The ⁵Q terms of g¹² with Coulomb repulsion in a trap: a test of Hund's first rule by pair counting

Twelve electrons occupy the 18 states of one l = 4 shell, without spin–orbit coupling. With n_λ the number of pairs of orbital angular momentum λ,
H = 100 n₀ + 37 n₁ + 25 n₂ − 2 n₃ − 5 n₄ − 21 n₅ − 14 n₆ − 21 n₇ + 26 n₈,
scaled and rounded from Coulomb repulsion between nodeless oscillator orbitals, less its monopole part. Bound E, the lowest of the two ⁵Q terms, and compare it with the term that Hund's rules pick.

Bounds are rounded outwards (lower ones down, upper ones up), and the certificate's collected terms down. Gaps and percentages come from the printed numbers.

Hund's term ⁷M occurs once and contains the determinant with m = 4, …, −4 up and m = 4, 3, 2 down. That has n₀ = 1/3, n₁ = 4, n₂ = 5/3, n₃ = 28/3, n₄ = 3, n₅ = 599/39, n₆ = 13/3, n₇ = 290/13 and n₈ = 17/3, so E(⁷M) = −515.

Minimizing ⟨H⟩ over mean n_λ ≥ 0, under conditions that every state obeys, bounds E from below. Of the 66 pairs, spin 2 makes Y = n₁ + n₃ + n₅ + n₇ = S(S + 1)/2 + 3·12·10/8 = 48 triplets. L = 12 fixes X = 2 n₁ + 6 n₂ + 12 n₃ + 20 n₄ + 30 n₅ + 42 n₆ + 56 n₇ + 72 n₈ at 156 + 12·10·20 = 2556. So E ≥ −1260.0, at n₅ = 444/13, n₆ = 18 and n₇ = 180/13. The squares of the charge and spin multipoles of rank k ≤ 8 can't be negative: G_k = 12 + 2 Σ R_k n_λ ≥ 0 and G′_k = 36 + 2 (Σ_(λ odd) − 3 Σ_(λ even)) R_k n_λ ≥ 0, with the 6j symbol R_k = 9(−1)^λ{4 4 λ; 4 4 k}. The six holes form pairs too. In a channel of w = 2λ + 1 (singlet) or 3(2λ + 1) (triplet) states, reordering the operators counts h_λ = n_λ + w(1 − 2·12/18) ≥ 0 of them, so n₀ ≥ 1/3, n₁ ≥ 3, n₂ ≥ 5/3, n₃ ≥ 7, n₄ ≥ 3, n₅ ≥ 11, n₆ ≥ 13/3, n₇ ≥ 15 and n₈ ≥ 17/3. With v particles unpaired (the seniority), the quasi-spin Casimir gives n₀ = (12 − v)(8 − v)/36. Only v = 6 occurs here, so n₀ = 1/3.

Each step imposes the violated condition that raises the bound most. Only the closest runners-up are named, and bounds come from the unrounded minima.
1. G₂ = 12 + (1540 n₀ + 1309 n₁ + 883 n₂ + 334 n₃ − 230 n₄ − 665 n₅ − 791 n₆ − 392 n₇ + 784 n₈)/770 is −43.0 there. Imposing G₂ ≥ 0 gives E ≥ −733.6, at n₂ = 311/49, n₃ ≈ 9.16, n₄ = 571/49 and n₇ ≈ 38.84. In its place, n₈ ≥ 17/3 would give −1033.4, n₁ ≥ 3 would give −1086.0 and n₃ ≥ 7 would give −1127.0.
2. G₄ = 12 + (2002 n₀ + 1001 n₁ − 299 n₂ − 949 n₃ − 467 n₄ + 581 n₅ + 721 n₆ − 784 n₇ + 196 n₈)/1001 is −34.4 there. Imposing G₄ ≥ 0 gives E ≥ −556.6, at n₂ ≈ 13.33, n₅ ≈ 20.99, n₆ = 2/25, n₇ ≈ 27.01 and n₈ ≈ 4.59. In its place, n₅ ≥ 11 would give −647.2, n₈ ≥ 17/3 would give −662.8 and n₁ ≥ 3 would give −695.5.
3. Imposing n₀ ≥ 1/3 gives E ≥ −541.8, at n₀ = 1/3, n₂ ≈ 13.10, n₅ ≈ 20.37, n₆ = 1/3, n₇ ≈ 27.63 and n₈ ≈ 4.23. In its place, G₆ (which was −22) would give −544.5.
4. G′₂ = 36 − (4620 n₀ − 1309 n₁ + 2649 n₂ − 334 n₃ − 690 n₄ + 665 n₅ − 2373 n₆ + 392 n₇ + 2352 n₈)/770 is −54.6 there. Imposing G′₂ ≥ 0 gives E ≥ −530.3, at n₀ = 1/3, n₂ ≈ 3.44, n₃ ≈ 12.88, n₅ ≈ 16.09, n₆ ≈ 6.40, n₇ ≈ 19.04 and n₈ ≈ 7.82. In its place, G₆ (which was −21) would give −530.5.
5. Imposing n₄ ≥ 3 gives E ≥ −527.3, at n₀ = 1/3, n₂ ≈ 1.08, n₃ ≈ 13.43, n₄ = 3, n₅ ≈ 17.55, n₆ ≈ 4.32, n₇ ≈ 17.02 and n₈ ≈ 9.27. In its place, n₁ ≥ 3 would give −529.8.
6. Imposing n₁ ≥ 3 gives E ≥ −526.8, at n₀ = 1/3, n₁ = 3, n₂ ≈ 5.42, n₃ ≈ 5.10, n₄ = 3, n₅ ≈ 14.09, n₆ ≈ 4.60, n₇ ≈ 25.81 and n₈ ≈ 4.65. In its place, G₇ (which was −5.7) would give −527.1.
7. G₃ = 12 − (770 n₀ + 539 n₁ + 167 n₂ − 191 n₃ − 365 n₄ − 245 n₅ + 119 n₆ + 392 n₇ − 196 n₈)/385 is −6.21 there. Imposing G₃ ≥ 0 gives E ≥ −524.6, at n₀ = 1/3, n₁ = 3, n₂ ≈ 3.69, n₃ ≈ 5.50, n₄ ≈ 5.19, n₅ ≈ 15.16, n₆ ≈ 3.08, n₇ ≈ 24.34 and n₈ ≈ 5.71. In its place, n₈ ≥ 17/3 would give −524.7.
8. Imposing n₃ ≥ 7 gives E ≥ −523.9, at n₀ = 1/3, n₁ = 3, n₂ ≈ 3.05, n₃ = 7, n₄ ≈ 4.45, n₅ ≈ 14.25, n₆ ≈ 4.36, n₇ ≈ 23.75 and n₈ ≈ 5.81. In its place, n₆ ≥ 13/3 would give −523.9.
Now all 25 hold. For a certificate, subtract the conditions with rounded multipliers, collect terms, and give all 66 pairs the lowest coefficient:
H ≥ H − 20.58 G₂ − 5.179 G₄ − 46.12 h₀ − 4.063 h₁ − 0.3269 G₃ − 0.4725 h₃ + 9.811 (Y − 48) − 0.01177 (X − 2556)
≥ −723.005 + 3.015 n₀ + 3.017 n₁ + 3.017 n₂ + 3.018 n₃ + 3.018 n₄ + 3.017 n₅ + 3.017 n₆ + 3.018 n₇ + 3.017 n₈
≥ −723.005 + 66·3.015 ≥ −524.1. The unrounded certificate, which isn't printed, proves the stronger −523.9.

The best ⁵Q vector in 4 determinants, with n_λ ≈ 0.33, 3.39, 1.93, 8.56, 3.34, 14.88, 5.20, 21.17, 7.20, gives E ≤ −469.2. Its excess of 54.9 over −524.1 comes from the certificate's terms (multiplier times value in the unrounded state), led by 20.58·1.73 for G₂ (65%), 5.179·3.02 for G₄ (28%) and 4.063·0.395 for h₁ (3%). The linear program (6 ms) leaves a gap of 119% of 45.8, that vector's distance to ⁷M. For O cubic in the fermion operators, O†O + OO† ≥ 0 has no three-body part. These T1 and T2 conditions (0.2 s) raise the bound to −500.9 (gap 69%).
So 14.1 ≤ E − E(⁷M) ≤ 45.8, with the lower bound from the run with T1 and T2, whose own certificate isn't printed. The ⁵Q terms obey Hund's first rule, though the linear program alone can't show it.

Lower and upper bounds on the lowest term of each of these types, measured from ⁷M:
term | how many | linear program | + T1, T2 | at most
⁵I | 10 | −6.7 | 19.0 | 42.2
⁵K | 8 | −7.1 | 16.2 | 38.2
⁵L | 8 | −7.5 | 13.0 | 38.6
⁵M | 5 | −7.8 | 9.9 | 46.4
⁵N | 5 | −8.3 | 11.1 | 34.5
⁵O | 3 | −8.7 | 12.5 | 40.7
⁵Q | 2 | −8.9 | 14.1 | 45.8
⁵R | 1 | −8.6 | 15.9 | 43.9
⁵T | 1 | −8.2 | 18.0 | 38.2